Heisenberg network of seven spins with a mode that reaches three spins

With Pauli matrices X, Y, Z, and no cut-off on the quanta, whose energy is the unit,
H = h + a†a + gV(a + a†), g = 0.6,
h = X₁X₂ + Y₁Y₂ + Z₁Z₂ + X₁X₇ + Y₁Y₇ + Z₁Z₇ + X₂X₃ + Y₂Y₃ + Z₂Z₃ + X₃X₄ + Y₃Y₄ + Z₃Z₄ + X₃X₇ + Y₃Y₇ + Z₃Z₇ + X₄X₅ + Y₄Y₅ + Z₄Z₅ + X₄X₆ + Y₄Y₆ + Z₄Z₆ + X₅X₆ + Y₅Y₆ + Z₅Z₆,
V = Z₁ + Z₄ + Z₇.
Enclose the lowest energy E.

Bounds are rounded outwards (lower ones down, upper ones up). Gaps come from the printed numbers.

h has the lowest level −11.8064. With |A|² = A†A, dropping |a + gV|² leaves h − 0.36V² ≥ −12.565, where
V² = 3 + 2(Z₁Z₄ + Z₁Z₇ + Z₄Z₇).
The bound ignores the commutators
C = [h, V] = 2i(X₁Y₂ − Y₁X₂ − X₃Y₄ + Y₃X₄ − X₃Y₇ + Y₃X₇ + X₄Y₅ − Y₄X₅ + X₄Y₆ − Y₄X₆),
D = [V, C] = −4(X₁X₂ + Y₁Y₂ + X₃X₄ + Y₃Y₄ + X₃X₇ + Y₃Y₇ + X₄X₅ + Y₄Y₅ + X₄X₆ + Y₄Y₆),
C†C = 40 − 8(Z₁Z₂ + Z₃Z₄ − X₃X₅ − Y₃Y₅ − X₃X₆ − Y₃Y₆ + Z₃Z₇ + Z₄Z₅ + Z₄Z₆ − X₄X₇ − Y₄Y₇ − X₅X₆ − Y₅Y₆) − 8(X₁Y₂X₃Y₄ − X₁Y₂Y₃X₄ − Y₁X₂X₃Y₄ + Y₁X₂Y₃X₄ + X₁Y₂X₃Y₇ − X₁Y₂Y₃X₇ − Y₁X₂X₃Y₇ + Y₁X₂Y₃X₇ − X₁Y₂X₄Y₅ + X₁Y₂Y₄X₅ + Y₁X₂X₄Y₅ − Y₁X₂Y₄X₅ − X₁Y₂X₄Y₆ + X₁Y₂Y₄X₆ + Y₁X₂X₄Y₆ − Y₁X₂Y₄X₆ + X₃X₄Y₅Y₇ − X₃Y₄X₅Y₇ − Y₃X₄Y₅X₇ + Y₃Y₄X₅X₇ + X₃X₄Y₆Y₇ − X₃Y₄X₆Y₇ − Y₃X₄Y₆X₇ + Y₃Y₄X₆X₇).

Eigenstates have ⟨[H, Va]⟩ = ⟨(C − V)a − gV²⟩ = 0. Adding cg times this and its adjoint turns the square into |a + g(1 − c)V − gcC|², and leaves h − g²[(1 + c²)V² − c(1 − c)D + c²C†C]. Its lowest level, a lower bound on E for any c, is at least −12.424 at c = 0.03, −12.357 at 0.05, −12.284 at 0.1, −12.352 at 0.15 and −12.567 at 0.2 (near the best of eleven values tried, 40 ms in all). For c = 0.1 the operator is
h − 0.3636V² + 0.0324D − 0.0036C†C = −1.2348 + 0.8704(X₁X₂ + Y₁Y₂ + X₃X₄ + Y₃Y₄ + X₃X₇ + Y₃Y₇ + X₄X₅ + Y₄Y₅ + X₄X₆ + Y₄Y₆) + 1.0288(Z₁Z₂ + Z₃Z₄ + Z₃Z₇ + Z₄Z₅ + Z₄Z₆) − 0.7272(Z₁Z₄ + Z₄Z₇) + X₁X₇ + Y₁Y₇ + X₂X₃ + Y₂Y₃ + Z₂Z₃ + Z₅Z₆ + 0.2728Z₁Z₇ − 0.0288(X₃X₅ + Y₃Y₅ + X₃X₆ + Y₃Y₆ + X₄X₇ + Y₄Y₇) + 0.9712(X₅X₆ + Y₅Y₆) + 0.0288(X₁Y₂X₃Y₄ − X₁Y₂Y₃X₄ − Y₁X₂X₃Y₄ + Y₁X₂Y₃X₄ + X₁Y₂X₃Y₇ − X₁Y₂Y₃X₇ − Y₁X₂X₃Y₇ + Y₁X₂Y₃X₇ − X₁Y₂X₄Y₅ + X₁Y₂Y₄X₅ + Y₁X₂X₄Y₅ − Y₁X₂Y₄X₅ − X₁Y₂X₄Y₆ + X₁Y₂Y₄X₆ + Y₁X₂X₄Y₆ − Y₁X₂Y₄X₆ + X₃X₄Y₅Y₇ − X₃Y₄X₅Y₇ − Y₃X₄Y₅X₇ + Y₃Y₄X₅X₇ + X₃X₄Y₆Y₇ − X₃Y₄X₆Y₇ − Y₃X₄Y₆X₇ + Y₃Y₄X₆X₇).

The adiabatic bound works with the coordinate q = (a + a†)/2 instead. The zero-point energy of an oscillator of frequency κ gives a†a ≥ (1 − κ²)q² − (1 − κ)/2, and what is left can be minimized at each q. The lowest level of h + 1.2qV is concave in q, so it lies above its chords, and its slope is at most 3.6 in size. At q = 0, ±0.4, …, ±2.4 it is at least −11.807, −12.276, −12.806, −13.403, −14.076, −14.84, −15.702. With κ = 0.35 the worst piece is −11.612 − 1.4925q + 0.8775q² − 0.325, at q ≈ 0.850, so E ≥ −12.572. A finer and wider grid gives −12.570 at κ = 0.35, and a coherent state at q = 0.7 gives E ≤ −12.177.

Ritz gives −12.092 with 1 quantum, −12.184 with 2, −12.2220 with 4 and −12.2246558 with 8. From below, E ≥ x if every 128×128 pivot Fₙ = h + n − x − (n + 1)g²VFₙ₊₁⁻¹V is positive, where a completed square shows Fₙ ≥ n/2 for large n. With that and Ritz at 24 quanta, E is in [−12.2246597, −12.2246596] (0.4 s). Relative to the shift from h's level (≈ 0.418) the gaps are 81% (square), 14% (commutator) and 83% (adiabatic).

uncertified means | h | V² | D | C†C
lowest level at c = 0 | −11.64 | 2.57 | 15.33 | 53.18
at c = 0.1 | −11.68 | 2.41 | 14.54 | 54.78
Ritz state, with ⟨a†a⟩ ≈ 0.48 | −11.66 | 2.31 | 14.15 | 55.92

As g varies, with the lower bounds on the left:
g | square | commutator (c) | adiabatic (κ) | E | coherent state
0.15 | −11.847 | −11.831 (0.1) | −11.953 (0.85) | [−11.829, −11.828] | −11.825
0.3 | −11.972 | −11.908 (0.1) | −12.119 (0.7) | [−11.896, −11.895] | −11.885
0.45 | −12.198 | −12.049 (0.1) | −12.318 (0.55) | [−12.020, −12.019] | −11.995
0.6 | −12.565 | −12.284 (0.1) | −12.570 (0.35) | [−12.225, −12.224] | −12.177
0.9 | −14.195 | −13.558 (0.1) | −13.672 (0.05) | [−13.347, −13.346] | −13.184
1.2 | −18.665 | −18.571 (0.03) | −19.036 (0) | [−18.541, −18.540] | −18.532